A conformal image of the disc, of degree 13 and with twofold symmetry

The region is the image of |z| < 1 under f = z + z³/3 + z⁵/5 + z⁷/7 + z⁹/9 + z¹¹/22 + z¹³/26. Bound the lowest eigenvalue λ of the continuum −∇² with a hard wall.

Bounds are rounded outwards (lower ones down, upper ones up). Gaps and percentages come from the printed bounds.

Here f′ = 1 + z² + z⁴ + z⁶ + z⁸ + z¹⁰/2 + z¹²/2. As (1 − z²)f′ = 1 − z¹⁰/2 − z¹⁴/2 has a positive real part, f is close-to-convex and so one-to-one (Kaplan). Pulled back to the disc, with z = r exp(iθ), the problem is −∇²ψ = λ|f′|²ψ. The area is π(1 + 1/3 + 1/5 + 1/7 + 1/9 + 1/44 + 1/52) ≤ 1.82926π, so with j = 2.4048255…, Faber–Krahn gives λ ≥ j²/1.82926 ≥ 3.161. The trial state 1 − r² gives λ ≤ 1/(1/6 + 1/60 + 1/210 + 1/504 + 1/990 + 1/6864 + 1/10920) ≤ 5.227. The torsion function solves −∇²w₁ = |f′|² term by term:

source | term of w₁ | ∫source×w₁/π
1 | (1 − r²)/4 | 0.162226
r⁴ | (1 − r⁶)/36 | 0.029744
r⁸ | (1 − r¹⁰)/100 | 0.012533
r¹² | (1 − r¹⁴)/196 | 0.006942
r¹⁶ | (1 − r¹⁸)/324 | 0.004422
r²⁰/4 | (1 − r²²)/1936 | 0.000767
r²⁴/4 | (1 − r²⁶)/2704 | 0.000564
2r² × cos 2θ | (r² − r⁴)/6 × cos 2θ | 0.025133
2r⁶ × cos 2θ | (r² − r⁸)/30 × cos 2θ | 0.010855
2r¹⁰ × cos 2θ | (r² − r¹²)/70 × cos 2θ | 0.006101
2r¹⁴ × cos 2θ | (r² − r¹⁶)/126 × cos 2θ | 0.003924
r¹⁸ × cos 2θ | (r² − r²⁰)/396 × cos 2θ | 0.001371
r²²/2 × cos 2θ | (r² − r²⁴)/1144 × cos 2θ | 0.000506
2r⁴ × cos 4θ | (r⁴ − r⁶)/10 × cos 4θ | 0.006884
2r⁸ × cos 4θ | (r⁴ − r¹⁰)/42 × cos 4θ | 0.003871
2r¹² × cos 4θ | (r⁴ − r¹⁴)/90 × cos 4θ | 0.002490
r¹⁶ × cos 4θ | (r⁴ − r¹⁸)/308 × cos 4θ | 0.000870
r²⁰ × cos 4θ | (r⁴ − r²²)/468 × cos 4θ | 0.000642
2r⁶ × cos 6θ | (r⁶ − r⁸)/14 × cos 6θ | 0.002536
2r¹⁰ × cos 6θ | (r⁶ − r¹²)/54 × cos 6θ | 0.001622
r¹⁴ × cos 6θ | (r⁶ − r¹⁶)/220 × cos 6θ | 0.000564
r¹⁸ × cos 6θ | (r⁶ − r²⁰)/364 × cos 6θ | 0.000415
2r⁸ × cos 8θ | (r⁸ − r¹⁰)/18 × cos 8θ | 0.000980
r¹² × cos 8θ | (r⁸ − r¹⁴)/132 × cos 8θ | 0.000339
r¹⁶ × cos 8θ | (r⁸ − r¹⁸)/260 × cos 8θ | 0.000248
r¹⁰ × cos 10θ | (r¹⁰ − r¹²)/44 × cos 10θ | 0.000149
r¹⁴ × cos 10θ | (r¹⁰ − r¹⁶)/156 × cos 10θ | 0.000109
r¹² × cos 12θ | (r¹² − r¹⁴)/52 × cos 12θ | 0.000053

The last column adds up to m₁ ≤ 0.28686. The disc with the same torsional rigidity πm₁ has a lower level (Kohler-Jobin), so λ ≥ j²/√(8m₁) ≥ 3.8175. Iterate −∇²wₙ₊₁ = |f′|²wₙ exactly, with mₙ = ∫|f′|²wₙ/π and m₀ = area/π. Then wₙ has the energy m₂ₙ₋₁/m₂ₙ, an upper bound, and the variance m₂ₙ₋₂/m₂ₙ − (m₂ₙ₋₁/m₂ₙ)². From below, Payne–Rayner's (∫ψ)² ≥ (4π/λ)∫ψ² gives λ²ⁿ⁺¹ ≥ 4/m₂ₙ, and Temple can use λ₂ ≥ 6.32, twice Faber–Krahn's bound (Krahn–Szegő).

n | m₂ₙ₋₁ | m₂ₙ | variance | Payne–Rayner | Temple | upper | Temple's gap/upper | time so far
1 | 0.286859 | 0.0591196 | 7.40 | 4.0748 | no bound | 4.853 | – | 10 ms
2 | 0.0125972 | 0.00270662 | 0.181 | 4.3045 | 4.545 | 4.6543 | 2.3% | 70 ms
3 | 0.000583232 | 0.000125825 | 0.0253 | 4.3972 | 4.620 | 4.636 | 0.35% | 0.2 s

The best mixtures of the first two, three and four iterates put λ in [4.571, 4.642], [4.6281, 4.6313] and [4.631097, 4.631117]. Against the last upper bound, Faber–Krahn is 32% too low, and Kohler-Jobin 18%.